A donor off centre in a square quantum well

An electron between hard walls at z = 0 and 1.5 has H = ½p² − 1/r, with r measured from z = 0.375 on the axis, in effective atomic units. In the continuum, enclose E, the lowest level with L_z = −1, measured from (2/9)π².

Bounds are rounded outwards (lower ones down, upper ones up), with the costs Δ rounded down, and θ and the lowest K up. Percentages come from the printed bounds, and the one after “at most” is rounded up.

With ρ the distance in the plane, 1/r ≤ 1/ρ gives the two-dimensional level n = 3/2, E ≥ −2/9.

Subband n is sin(nπz/1.5). The next six subbands, 2, 3, 4, 5, 6 and 7, cost 3, 8, 15, 24, 35 and 48 times (2/9)π² more than the lowest, or at least Δ = 6.57, 17.5, 32.8, 52.6, 76.7 and 105. Hydrogen's level n = 2 gives ⟨1/r⟩ ≤ √(2⟨K⟩)/2 for the whole kinetic energy K. The ratio of that bound to K's excess over the threshold falls as K grows. So in the higher subbands it is greatest at their lowest K, about 8.78, where it's √17.56/13.14 ≤ θ = 0.32. So 0.68Δ is left after the attraction. Let V(ρ) be the elements of 1/r from the lowest subband, with V₁ the diagonal one. Keeping that subband alone, the planar well of depth V₁ bounds E from above. Completing a square with each higher subband's remaining cost gives the deeper well W = V₁ + ΣV²/(0.68Δ), which bounds it from below. The table shows three of the V. Its W sums five, unrounded, and charges the rest of the variance to the sixth Δ.
ρ | 1/ρ | V₁ | V to 2 | V to 3 | V to 4 | variance of 1/r | W | 0.95/ρ + 0.014
0.06 | 16.7 | 4.26 | 3.0 | 1.1 | −0.43 | 15 | 6.51 | 15.8
0.1 | 10.0 | 3.58 | 2.2 | 0.61 | −0.36 | 6.2 | 4.69 | 9.51
0.2 | 5.00 | 2.68 | 1.2 | 0.14 | −0.21 | 1.5 | 2.98 | 4.76
0.3 | 3.33 | 2.17 | 0.70 | 8.3e-4 | −0.12 | 0.51 | 2.28 | 3.18
0.5 | 2.00 | 1.57 | 0.31 | −0.046 | −0.037 | 0.10 | 1.60 | 1.91
0.9 | 1.11 | 1.00 | 0.091 | −0.026 | −0.0032 | 0.0090 | 1.01 | 1.07
2 | 0.500 | 0.488 | 0.011 | −0.0044 | 5.2e-4 | 1.5e-4 | 0.488 | 0.489
3 | 0.333 | 0.330 | 0.0036 | −0.0014 | 2.3e-4 | 1.5e-5 | 0.330 | 0.331
5 | 0.200 | 0.199 | 8.0e-4 | −3.3e-4 | 5.9e-5 | 7.5e-7 | 0.199 | 0.204
8 | 0.125 | 0.125 | 2.0e-4 | −8.2e-5 | 1.5e-5 | 4.6e-8 | 0.125 | 0.133
The last column is proved to exceed W, so E ≥ −0.014 − 0.95²/(2·1.5²) ≥ −0.215. The mean squared separation along z is 2.25·(7/48 − 0.5/π²) ≈ 0.214, so far out V₁ ≈ 1/ρ − 0.107/ρ³.

Fine staircases put V₁'s level between −0.204481 and −0.204426, so E ≤ −0.204426. All the V² add up to the variance of 1/r in the lowest subband, so W's sum can stop after a few terms, with the remainder charged to the next Δ:
terms | next Δ | lower | gap/binding | seconds
0 | 6.57 | −0.204895 | 0.23% | 0.7
1 | 17.5 | −0.204874 | 0.22% | 0.7
2 | 32.8 | −0.204871 | 0.22% | 0.7
3 | 52.6 | −0.204870 | 0.22% | 0.7
5 | 105 | −0.204869 | 0.22% | 0.7
So one subband misses at most 0.22% of the binding energy, which is taken at the upper bound. The staircases' own error is 12% of the last gap.

The one-subband state has ⟨ρ⟩ ≈ 3.27 and ⟨V₁⟩ ≈ 0.386, and ⟨V²⟩/Δ is 0.0017/6.57 ≈ 2.6e-4 for 2, 6.7e-5/17.5 ≈ 3.8e-6 for 3, 2.8e-5/32.8 ≈ 8.5e-7 for 4, 3.4e-5/52.6 ≈ 6.5e-7 for 5 and 1.3e-5/76.7 ≈ 1.7e-7 for 6 (uncertified).

Moving the donor (at the centre only odd n couple):
its z | θ | lower | upper | gap/binding
0.75 | 0.18 | −0.214161 | −0.214023 | 0.064%
0.5625 | 0.32 | −0.211664 | −0.211360 | 0.14%
0.375 | 0.32 | −0.204869 | −0.204426 | 0.22%
0.1875 | 0.32 | −0.195739 | −0.195356 | 0.20%
0 | 0.32 | −0.186115 | −0.185838 | 0.15%
−0.375 | 0.32 | −0.168345 | −0.168192 | 0.091%